Temple and Schur bounds for Cr₃Ni as a three-armed star

Site 1 is Ni²⁺ (s = 1); sites 2, 3, 4 are Cr³⁺ (s = 3/2). H = Σ J Sᵢ·Sⱼ over 3 bonds (model values, cm⁻¹):
J = 16 on 1–2
J = 12 on 1–3, 1–4
Bound E(S), the lowest energy of total spin S, and find the ground state's spin.

Bounds are rounded outwards (lower ones down, upper ones up), and the squared elements w and the terms of Schur's sum are rounded up. Errors and differences come from the printed numbers.

With S(…) summing spins, H is H₀ = 12 S₁·S(2,3,4) plus V = 4 S₁·S₂. If S(2,4) and S(2,3,4) have spins a and b, H₀ has Kambe's levels ε = −6 b(b+1) + 6 S(S+1) − 12. Also 4 S₁·S₂ ≥ −4×1×(3/2 + 1) = −10.

By Weyl, a sector's nth level is at least its nth ε − 10; ρ is this bound for n = 2. Its first Kambe state has ⟨H⟩ = η ≥ E, where each bond of V adds J × projection factors × the dot product of the groups it joins. V's squared elements w to other states follow from 6j symbols, and only nonzero ones are listed. Temple gives E ≥ η − Σw/(ρ − η) if η < ρ. The Schur complement gives E ≥ L if L < ρ and Σ w/(ε − 10 − L) ≤ η − L.

S = 7/2, 6 multiplets: (a, b) = (3, 9/2) at ε = −66, (2, 7/2) at −12, (3, 7/2) at −12, (1, 5/2) at 30, …
  η = −66 + 4×(1/3)×(−11/2) = −220/3, between −73.3334 and −73.3333, and ρ = −22.
  To (2, 7/2) at −12: w = 4²×35/48 < 11.67
  To (3, 7/2) at −12: w = 4²×35/144 < 3.889
  Temple: E ≥ −73.3334 − 15.559/51.3333 ≥ −73.637.
  Schur: L = −73.635 works, as 11.67/51.635 + 3.889/51.635 ≤ 0.2261 + 0.0754 = 0.3015 ≤ 0.3016.

S = 5/2, 9 multiplets: (a, b) = (2, 7/2) at ε = −54, (3, 7/2) at −54, (1, 5/2) at −12, (2, 5/2) at −12, …
  η = −54 + 4×(2/7)×(−9/2) = −414/7, between −59.1429 and −59.1428. The lowest ε is degenerate, so Weyl's E ≥ −64 stands.

Diagonalization certifies −73.59122 ≤ E(7/2) ≤ −73.59121. Errors from that upper end, relative to η − E ≈ −73.3333 + 73.59121 = 0.25791, with Schur and Ritz keeping the lowest Kambe states exactly:
  Weyl: ≥ −76 (934%)
  Temple: ≥ −73.637 (18%)
  1 state: ≥ −73.635 (17%), ≤ −73.3333 (100%)
  3 states: ≥ −73.59137 (0.062%), ≤ −73.5898 (0.55%)
Second-order perturbation theory, −73.3333 − 11.67/54 − 3.889/54 ≈ −73.621, is too low by 12% of η − E.

For other spins Weyl gives E(3/2) ≥ −52 from (1, 5/2), E(1/2) ≥ −40 from (0, 3/2), E(9/2) ≥ −22 from (3, 9/2), and no less for the rest. So S = 7/2 is lowest, by between −64 + 73.59121 = 9.59121 and −59.1428 + 73.59122 = 14.44842 cm⁻¹.